Local-energy lower bounds in the singlet M = 0⁺ sector of charges −1, −1, +3 with masses 1, 1, ∞ in a plane

Particles 1, 2 and 3 have charges −1, −1, +3 and masses 1, 1, ∞, and move in a continuous plane, with 1/r potentials. The first two are identical, with spin ½. With ħ = 1,
H = p₁²/2 + p₂²/2 − 3/r₁ − 3/r₂ + 1/r₁₂,
where r₁ and r₂ are measured from particle 3.
The singlet M = 0⁺ sector has angular momentum 0, even parity under reflection and symmetry in the positions of 1 and 2. Its continuum starts at E∞ = −18, the 1s energy of the pair (1, 3). Bound the bottom E₁ of its spectrum from below without knowing any higher level, with gaps relative to the binding energy B = E∞ − E₁.

Bounds and the final range are rounded outwards (lower ends down, upper ends up). Gaps come from the printed numbers.

Barta's inequality. Take φ = exp(−S), which needn't be normalizable. Writing ψ = φf gives ⟨H⟩ = ∫ |φ|² Σᵢ|∇ᵢf|²/(2mᵢ) + ⟨Hφ/φ⟩, so E₁ is at least the infimum of the local energy Hφ/φ = V + Σᵢ(ΔᵢS − |∇ᵢS|²)/(2mᵢ). The poles of the potential V cancel if S's slope in each distance is exactly that pair's reduced mass times its attraction, divided by ½ (in a plane), here 1 × 3/0.5 and −0.5 × 1/0.5. That gives S₀ = 6r₁ + 6r₂ − r₁₂ and, with θᵢ the angle at particle i,
Hφ/φ = −37 + 6 cos θ₁ + 6 cos θ₂.
This is least on a straight line, since a stationary triangle would need all three cosines' coefficients to share a strict sign. With particle 1, 2 or 3 in the middle it is −37, −37 or −25, so E₁ ≥ −37. Dropping the repulsion gives −36, which is better. From above, 145 Hylleraas terms give E₁ ≤ −29.5502, which sets the scale B ≈ 11.55.

Cubic corrections. Take S = S₀ + P/(ℓ² + r₁² + r₂²) with ℓ = 0.4, where the cubic P leaves those slopes unchanged wherever two particles meet. Hφ/φ is concave in P, so the best P solves a convex problem. Its terms were dropped one at a time, always the one least missed on a sample of triangles. The table admits them in the reverse order, and gives the best bound so far:
term added | E₁ ≥ | gap/B
r₁₂² | −37 | 0.65
(r₁³ + r₂³) | −33.84 | 0.37
(r₁ + r₂)(r₁r₂ − r₁₂²) | −32.81 | 0.28
r₁₂³ | −32.81 | 0.28
[r₁r₂(r₁ + r₂ − r₁₂) + r₁₂(r₁² + r₂²)/2] | −32.2 | 0.23
(r₁² + r₂²) | −32.15 | 0.23
With all the terms, ℓ = 0.03 gives −34.06, ℓ = 0.08 gives −33.21, ℓ = 0.2 gives −32.42 and ℓ = 1 gives −32.58.

Certificates. Clearing denominators turns Hφ/φ − E into a polynomial of degree 11, and its Bernstein coefficients are checked to be nonnegative on boxes of size and shape that cover all triangles, however large. With P's coefficients rounded, which can cost a little,
P = 0.29r₁₂² − 1.3(r₁³ + r₂³) proves E₁ ≥ −33.99;
P = 0.24r₁₂² − 0.66(r₁³ + r₂³) − 0.16(r₁ + r₂)(r₁r₂ − r₁₂²) proves E₁ ≥ −32.94;
P = 0.23r₁₂² − 1.2(r₁³ + r₂³) − 0.5r₁₂³ − 0.69(r₁ + r₂)(r₁r₂ − r₁₂²) + [r₁r₂(r₁ + r₂ − r₁₂) + r₁₂(r₁² + r₂²)/2] proves E₁ ≥ −32.28. On a few triangles, the local energy of S₀ compares as follows with that for the last P, whose three parts use the unrounded slopes:
r₁, r₂, r₁₂ | Hφ/φ for S₀ | S's three slopes | V | terms linear in S | quadratic term | Hφ/φ
0.1, 0.2, 0.2 | −30.3 | 5.96, 5.56, −0.430 | −40.0 | 40.4 | −30.7 | −30.3
0.1, 0.5, 0.6 | −25.0 | 6.16, 4.93, −0.255 | −34.3 | 34.8 | −28.4 | −27.9
0.2, 0.3, 0.4 | −27.6 | 5.83, 5.36, −0.224 | −22.50 | 20.24 | −29.48 | −31.74
0.2, 1, 1 | −30.5 | 6.22, 4.71, −0.220 | −17.0 | 17.5 | −29.4 | −28.9
0.4, 0.5, 0.1 | −37.0 | 5.74, 5.26, −0.719 | −3.5 | 5.6 | −31.1 | −29.0
0.6, 0.8, 1 | −28.6 | 5.69, 5.07, −0.214 | −7.75 | 5.93 | −27.49 | −29.31

What holds the cubic bound down at ℓ = 0.4. The dual optimum (uncertified) is a distribution over the triangles where Hφ/φ is least, here with r₁ ≤ r₂. Each row merges nearby triangles and shows the heaviest:
weight | r₁, r₂, r₁₂
44% | 0.239, 0.239, 0.428
27% | ≈ 0, 0.177, 0.177 (flat)
16% | infinitely large, as 0.22 : 1.00 : 0.78 (flat)
13% | 0.082, 0.112, 0.030 (flat)
< 1% | all others

Higher degrees. Take S = S₀ + P/(ℓ² + r₁² + r₂²)ⁿ, with P of degree 2n + 1 and ℓ from a coarse scan:
n | coefficients | ℓ | E₁ ≥ | gap/B | seconds
1 | 6 | 0.4 | −32.15 | 0.23 | 0.6
2 | 23 | 0.2 | −30.097 | 0.047 | 1
3 | 55 | 0.2 | −29.682 | 0.011 | 5
4 | 106 | 0.1 | −29.6153 | 0.0056 | 30
So −29.6153 ≤ E₁ ≤ −29.5502. The binding energy lies between 11.5502 and 11.6153.